Confining the equilibrium size of ¹A₁ in two electrons on four charges 3/4 (tall pyramid)

Two electrons move in the continuum around fixed point charges: X(2), X(3) and X(4) form an equilateral triangle of side R, and X(1) is 3R/2 from each of them. In atomic units Ĥ = h₁ + h₂ + 1/r₁₂ + C/R, with h = −∇²/2 − (3/4)/r_X(1) − (3/4)/r_X(2) − (3/4)/r_X(3) − (3/4)/r_X(4). Here C/R is the centres' exact repulsion, so C is 3·(9/16)/1 + 3·(9/16)/1.5 = 2.8125. The point group is C3v, with X(1) at (0, 0, 1.04)R, X(2) at (0.58, 0, −0.35)R, X(3) at (−0.29, 0.50, −0.35)R and X(4) at (−0.29, −0.50, −0.35)R. E(R) is the lowest level in ¹A₁ (totally symmetric). Where is its minimum, with the shape held fixed?

Bounds are rounded outwards (lower ones down, upper ones up), and each chord's constant term comes from its rounded slope. Gaps and percentages come from the printed numbers, and the gaps are rounded up.

At each size, h is replaced by certified lower bounds on its levels, and 1/r₁₂ by the smaller (Q r₁₂ Q)⁻¹ on a set Q of orbital pairs. That is Bazley's lower bound on E, and it also gives a ρ below the next level. A normalized ψ of K correlated Gaussians gives the upper bound λ, with residual r = (Ĥ − λ)ψ. For a shift c that makes Ĥ + c positive, (Ĥ − E)(Ĥ − ρ)/(Ĥ + c) ≥ 0. This weighted form of Temple's inequality puts E within the gap μ(ρ + c)/(ρ − λ) of λ, for a certified μ ≥ ⟨r|(Ĥ + c)⁻¹|r⟩, rounded up far enough to cover the rounding of λ. An uncertified scan with a small basis locates the well and guides the choice of sizes. At R = 1.7, where ρ = −0.481 and c = 2.846:

K | λ | weighted gap
8 | −0.9164 | 0.00669·2.365/0.4354 ≤ 0.0364
16 | −0.91879 | 0.00124·2.365/0.43779 ≤ 0.00670
32 | −0.919235 | 0.000185·2.365/0.438235 ≤ 0.000999
64 | −0.919299 | 1.89×10⁻⁵·2.365/0.438299 ≤ 0.000102
128 | −0.9193054 | 2.66×10⁻⁶·2.365/0.4383054 ≤ 0.0000144

The well's lowest upper bound is U = −0.9193054, at R = 1.7. Other sizes, each with its own c, can do with fewer Gaussians where they lie well above that:

R | Bazley | ρ | K | λ | weighted gap | best lower bound L | seconds
0.9 | −0.6502 | 0.283 | 16 | −0.61495 | 0.00142·3.858/0.89795 ≤ 0.00611 | −0.62106 | 7.2
1.45 | −0.9274 | −0.357 | 32 | −0.90493 | 0.000203·2.804/0.54793 ≤ 0.00104 | −0.90597 | 11
1.65 | −0.9400 | −0.463 | 128 | −0.9187356 | 2.46×10⁻⁶·2.533/0.4557356 ≤ 0.0000137 | −0.9187493 | 60
1.693 | −0.9398 | −0.479 | 128 | −0.9192790 | 2.23×10⁻⁶·2.36/0.4402790 ≤ 0.0000120 | −0.9192910 | 58
1.7 | −0.9397 | −0.481 | 128 | −0.9193054 | 2.66×10⁻⁶·2.365/0.4383054 ≤ 0.0000144 | −0.9193198 | 58
1.723 | −0.9390 | −0.489 | 128 | −0.9192792 | 2.46×10⁻⁶·2.339/0.4302792 ≤ 0.0000134 | −0.9192926 | 54
1.76 | −0.9382 | −0.501 | 128 | −0.9188956 | 2.44×10⁻⁶·2.301/0.4178956 ≤ 0.0000135 | −0.9189091 | 51
1.95 | −0.9327 | −0.551 | 64 | −0.911704 | 2.21×10⁻⁵·1.877/0.360704 ≤ 0.000116 | −0.911820 | 17
3 | −0.8282 | −0.646 | 8 | −0.8164 | 0.00613·1.447/0.1704 ≤ 0.0521 | −0.8282 | 7.0
6.5 | −0.6275 | −0.601 | 8 | −0.6247 | 0.00131·1.537/0.0237 ≤ 0.0850 | −0.6275 | 6.5
14 | −0.5772 | −0.567 | 8 | −0.57621 | 0.000417·1.803/0.00921 ≤ 0.08164 | −0.5772 | 24

Scaling lengths by R turns R²Ĥ into a kinetic energy plus R times a fixed potential, so R²E is concave and lies above its chords. Between sizes a and b, R²(E − U) is therefore at least its own chord less |U|(R − a)(b − R). Give each size with L > U the reach w = R√((L − U)/|U|), rounded down. By Cauchy–Schwarz, E stays above U between two sizes whose reaches add up to more than the step between them:

R | L − U | w | w + next w, against the step
0.9 | 0.2982454 | 0.512 | 0.686 > 0.55
1.45 | 0.0133354 | 0.174 | 0.2145 > 0.2
1.65 | 0.0005561 | 0.0405 | 0.0472 > 0.043
1.693 | 0.0000144 | 0.0067 | —
1.7 | −0.0000144 | no reach | —
1.723 | 0.0000128 | 0.00642 | 0.04292 > 0.037
1.76 | 0.0003963 | 0.0365 | 0.2115 > 0.19
1.95 | 0.0074854 | 0.175 | 1.119 > 1.05
3 | 0.0911054 | 0.944 | 4.604 > 3.5
6.5 | 0.2918054 | 3.66 | 12.2 > 7.5
14 | 0.3421054 | 8.54 | —

For small R, uniting the centres and dropping the electrons' repulsion (1s², charge 3) gives E ≥ −9 + 2.8125/R, which is at least 0.37 up to R = 0.3. Its reach there is 0.355, and 0.867 > 0.6 joins it to R = 0.9. For large R, the lowest level of h is above −0.4251 at R = 14 and never falls on stretching (Lieb and Simon), so from there on E ≥ −0.8502 > U. Over all R, then, E is lowest between R = 1.693 and 1.723 (±0.88%). The chords there, rounded down to R²E ≥ 2.6659417 − 3.1310447R and 2.6868113 − 3.1433209R, keep E above −0.919320 and −0.919349, so that minimum is in [−0.919349, −0.9193054]. The minimum is between 0.3568054 and 0.356849 below separated centres with one 1s electron on a charge 3/4 and one 1s electron on another charge 3/4 (−9/32 − 9/32 = −0.5625), a depth known to ±0.0061%. Other ways of breaking up, or of changing shape, may lie lower. Bazley's bounds alone first exceed U at R = 0.9 and 3, going outwards.